Stretching zero-point energy of the dibromomethyl radical

Consider the 3 bonds of the dibromomethyl radical (SMILES Br[CH]Br), leaving out all other motion: 1 and 2 are C–Br (1.866 Å, a = 1.69 Å⁻¹); 3 is C–H (1.078 Å, a = 1.95 Å⁻¹). With Δrᵢ a bond's extension and aᵢ its Morse parameter, let xᵢ = aᵢΔrᵢ ∈ ℝ, pᵢ = −i∂/∂xᵢ and yᵢ = 1 − exp(−xᵢ). Wilson's kinetic matrix and B3LYP/def2-TZVPP force constants, rounded and without couplings under 0.4%, give symmetric matrices g and f. In cm⁻¹, H = p·gp + y·fy, with

p·gp = 4.62(p₁² + p₂²) + 68.9p₃² − 4.1(p₁p₂ + p₁p₃ + p₂p₃),
y·fy = 27700(y₁² + y₂²) + 37600y₃² + 6700y₁y₂.

Bound its lowest eigenvalue E. All claims are about this model, not about experiment.

Bounds, including any figure marked "at least", are rounded outwards (lower ones down, upper ones up); within lower bounds, ε and d·η/2 are rounded up, and the bonds' energies down, while the full N is shrunk slightly. The percentages below come from the printed numbers.

Uncoupled, each bond would be a Morse oscillator with energy √(gᵢᵢfᵢᵢ) − gᵢᵢ/4, in all 2·356.580 + 1592.322 = 2305.482. Since |2gᵢⱼpᵢpⱼ| ≤ ε(gᵢᵢpᵢ² + gⱼⱼpⱼ²) for ε = |gᵢⱼ|/√(gᵢᵢgⱼⱼ), and likewise for f, paying for the cross terms leaves the shares (0.441, 0.441, 0.77) of the gᵢᵢ and (0.879, 0.879, 1) of the fᵢᵢ. So E ≥ 2·222.21 + 1399.1 = 1843.52, and with one quantum in bond 1 the next level is at least 2284.9.

Completing a square with any vector field F(x) gives p·gp ≥ div F − F·g⁻¹F. Take F = N(y − η) for a matrix N with diagonal d, so that div F = Σdᵢ(1 − yᵢ), and put η = f⁻¹d/2. What remains is a quadratic form, and

E ≥ tr N − d·η/2 whenever f − Nᵀg⁻¹N ⪰ 0.

For N = diag(228.9, 228.9, 1494.1) that matrix has the pivots 13100, 12200, 3.73, and E ≥ 1951.9 − 15.69. The choice N = √(gf) makes the matrix vanish. Its trace is half the sum of the harmonic frequencies 551.0, 806.0, 3221.5, which before their rounding is at least 2289.258. It has d = (340.28, 340.28, 1608.69) and η = (0.00548, 0.00548, 0.0214), whose unrounded values give d·η/2 ≤ 19.072. A rounded version that passes the test exactly is N = [340.28, −62.72, −40.86; −62.72, 340.28, −40.86; −33.75, −33.75, 1608.67], which gives 2270.15.

From above, take the product of exp(−bᵢ(1 − mᵢ)xᵢ + bᵢyᵢ), with b = (77.43, 77.43, 23.36) and means ⟨y⟩ = m = (0.00576, 0.00576, 0.0214). Its energy is 1143.20 (kinetic) + 1143.25 (variances) + 19.28 (m·fm). Ritz's method multiplies it by polynomials in y. Each distance below is to the best opposite bound, 2270.186 or 2270.285, relative to the anharmonic correction 19.072.

method | bound | distance | time
N diagonal | ≥ 1936.21 | 1750% | 20 ms
N full (9 entries) | ≥ 2270.186 | 0.52% | 3 ms
degree 0 (1 function) | ≤ 2305.8 | 187% | 20 ms
degree 2 (10 functions) | ≤ 2272.3 | 11% | 20 ms
degree 4 (35 functions) | ≤ 2270.42 | 1.2% | 20 ms
degree 6 (84 functions) | ≤ 2270.30 | 0.60% | 20 ms
degree 8 (165 functions) | ≤ 2270.285 | 0.52% | 30 ms

Temple's inequality, with the variance 3.507 at degree 8 and the next level's bound 2284.9, gives E ≥ 2270.04. That is no better than the full N. So 2270.186 ≤ E ≤ 2270.285 for the dibromomethyl radical, and the uncoupled value is too high by at least 35.

Forcing some entries of N to zero, and maximizing its trace again, shows what the 2 kinds of pair with the largest |NᵢⱼNⱼᵢ| are worth; the loss is the fall in the lower bound. Couplings are relative to the geometric mean of the diagonal, and the correlation of the y's is the Ritz state's.

pairs | bonds | in g | in f | correlation | loss
(1,2) | C–Br, C–Br | −0.444 | 0.121 | −0.298 | 120
(1,3) (2,3) | C–Br, C–H | −0.115 | 0 | −0.047 | 150

For other masses, recalculate the full N, and the Ritz value at degree 8 with b and m adapted to the new g. A deuteron on bond 3 makes g₃₃ = 37.12 and 1845.48 ≤ E ≤ 1845.61.

Gaps and ratios use the printed bounds unless stated. Intermediate decimals and uncertified values are each rounded from full precision. The final lower bound is that of the full N, kept to eight decimals. The rounded N that is printed proves less.